The order of the low levels of LiH₂³⁺ (line, R = 1.25 bohr)

Two electrons move in the continuum around fixed nuclei: Li, H(1) and H(2) lie on a line in that order, with spacing R, where R = 1.25. In atomic units Ĥ = h₁ + h₂ + 1/r₁₂, with h = −∇²/2 − 3/r_Li − 1/r_H(1) − 1/r_H(2). Energies omit the nuclear repulsion, 1/1.25 + 3/1.25 + 3/2.5 = 4.4. The point group is C∞v, of whose rotations about the z axis only multiples of 45° are used to sort the states. Levels are numbered 1¹Σ⁺, 2¹Σ⁺, … in each sector. How much of their order can be proved?

Bounds are rounded outwards (lower ones down, upper ones up). Gaps come from the printed numbers.

The states of h below −0.62 are counted by the eigenvalues above 1 of its Birman–Schwinger kernel. Expanding that in 1950 Sturmians, with a bound on the rest, shows that eigenvalue number 30 is at most 0.976, so there are only 29: 9×σ + 6×π + 3×δ + φ. Gaussian orbitals |i⟩ approximate those, and 4×σ + 2×π more allow for correlation. Bounds on their residuals prove h ≥ Σ eᵢ|i⟩⟨i| − 0.62(1 − P), where P projects on all 37. These are the main ones used below, with their radius about the centre of charge, their mean inverse distance from each kind of centre (which shows where they sit) and their e:

orbital | √⟨r²⟩ | ⟨1/r_Li⟩ | ⟨1/r_H(1)⟩ | ⟨1/r_H(2)⟩ | e
1σ | 0.911 | 2.97 | 0.84 | 0.41 | −5.723
2σ | 1.24 | 0.84 | 1.45 | 0.86 | −3.018
1π | 1.61 | 0.82 | 0.69 | 0.43 | −2.136
3σ | 2.08 | 0.70 | 0.67 | 0.71 | −1.915
4σ | 2.1 | 0.74 | 0.58 | 0.73 | −1.812
2π | 2.4 | 0.50 | 0.54 | 0.52 | −1.368
5σ | 2.8 | 0.47 | 0.58 | 0.42 | −1.325
1δ | 2.7 | 0.44 | 0.43 | 0.35 | −1.176
3π | 3.4 | 0.41 | 0.38 | 0.28 | −1.075

Without repulsion a configuration has its bare energy, the sum of its e. A state with an electron outside P is only known to lie above −5.723 − 0.62 = −6.343, a ceiling on every bound from these orbitals. Bazley's projection restores part of the repulsion: by Cauchy–Schwarz, 1/r₁₂ is at least the operator that is (Q r₁₂ Q)⁻¹ on a set Q of configurations and 0 elsewhere, so that replacement lowers every level. Here Q holds all 1369 products, and the true Ĥ in the same space gives upper bounds (20 s). Each gap is relative to the level's distance below the one-electron ion at −5.721.

level | leading configuration (uncertified) | its bare energy | lower | upper | gap
1¹Σ⁺ | (1σ)² 96% | −5.723 − 5.723 = −11.446 | −9.882 | −9.735 | 3.7%
1³Σ⁺ | 1σ 2σ 97% | −5.723 − 3.018 = −8.741 | −8.099 | −8.087 | 0.51%
2¹Σ⁺ | 1σ 2σ 90% | −5.723 − 3.018 = −8.741 | −8.003 | −7.966 | 1.6%
1³Π | 1σ 1π 94% | −5.723 − 2.136 = −7.859 | −7.193 | −7.176 | 1.2%
1¹Π | 1σ 1π 88% | −5.723 − 2.136 = −7.859 | −7.143 | −7.113 | 2.2%
2³Σ⁺ | 1σ 3σ 72% | −5.723 − 1.915 = −7.638 | −7.088 | −7.066 | 1.6%
3¹Σ⁺ | 1σ 3σ 79% | −5.723 − 1.915 = −7.638 | −7.030 | −6.986 | 3.5%
3³Σ⁺ | 1σ 4σ 75% | −5.723 − 1.812 = −7.535 | −6.993 | −6.975 | 1.4%
4¹Σ⁺ | 1σ 4σ 77% | −5.723 − 1.812 = −7.535 | −6.931 | −6.880 | 4.4%
2³Π | 1σ 2π 89% | −5.723 − 1.368 = −7.091 | −6.648 | −6.632 | 1.8%
4³Σ⁺ | 1σ 5σ 89% | −5.723 − 1.325 = −7.048 | −6.642 | −6.628 | 1.5%
5¹Σ⁺ | 1σ 5σ 83% | −5.723 − 1.325 = −7.048 | −6.633 | −6.613 | 2.2%
2¹Π | 1σ 2π 83% | −5.723 − 1.368 = −7.091 | −6.633 | −6.610 | 2.6%
1³Δ | 1σ 1δ 90% | −5.723 − 1.176 = −6.899 | −6.512 | −6.492 | 2.6%
1¹Δ | 1σ 1δ 90% | −5.723 − 1.176 = −6.899 | −6.511 | −6.490 | 2.7%
3³Π | 1σ 3π 86% | −5.723 − 1.075 = −6.798 | −6.445 | −6.433 | 1.7%
3¹Π | 1σ 3π 78% | −5.723 − 1.075 = −6.798 | −6.435 | −6.418 | 2.4%

The same calculation puts every other level at −6.384 or above, so exactly 5·1 + 4·2 + 4·3 + 4·6 = 49 states lie lower, counting each level's spin and spatial degeneracy. The proved order is 1¹Σ⁺ < 1³Σ⁺ < 2¹Σ⁺ < 1³Π < 1¹Π < 2³Σ⁺ < {3¹Σ⁺, 3³Σ⁺} < 4¹Σ⁺ < {2³Π, 4³Σ⁺, 5¹Σ⁺, 2¹Π} < {1³Δ, 1¹Δ} < {3³Π, 3¹Π}, with overlapping enclosures in braces.

Separate Temple–Lehmann bounds with correlated Gaussians narrow 1¹Σ⁺ to [−9.74666074, −9.74665370], 1³Σ⁺ to [−8.0884832, −8.0884029], 2¹Σ⁺ to [−7.97087, −7.97061] and 1³Π to [−7.179637, −7.179277].

Where one configuration makes up at least half of both a triplet and a singlet of the same symmetry, the best of these enclosures test Hund's rule. The means are those of the pure configuration in each spin:

configuration | levels | ⟨r₁₂⟩ | ⟨1/r₁₂⟩ | singlet − triplet | lower level
1σ 2σ | 1³Σ⁺, 2¹Σ⁺ | 1.69, 1.59 | 0.688, 0.853 | [0.1175329, 0.1178732] | triplet
1σ 1π | 1³Π, 1¹Π | 1.62, 1.52 | 0.736, 0.862 | [0.036277, 0.066637] | triplet
1σ 3σ | 2³Σ⁺, 3¹Σ⁺ | 2.06, 2.00 | 0.618, 0.723 | [0.036, 0.102] | triplet
1σ 4σ | 3³Σ⁺, 4¹Σ⁺ | 2.16, 2.13 | 0.558, 0.681 | [0.044, 0.113] | triplet
1σ 2π | 2³Π, 2¹Π | 2.51, 2.49 | 0.483, 0.512 | [−0.001, 0.038] | undecided
1σ 5σ | 4³Σ⁺, 5¹Σ⁺ | 2.70, 2.70 | 0.449, 0.467 | [−0.005, 0.029] | undecided
1σ 1δ | 1³Δ, 1¹Δ | 2.64, 2.64 | 0.439, 0.444 | [−0.019, 0.022] | undecided
1σ 3π | 3³Π, 3¹Π | 3.19, 3.18 | 0.392, 0.419 | [−0.002, 0.027] | undecided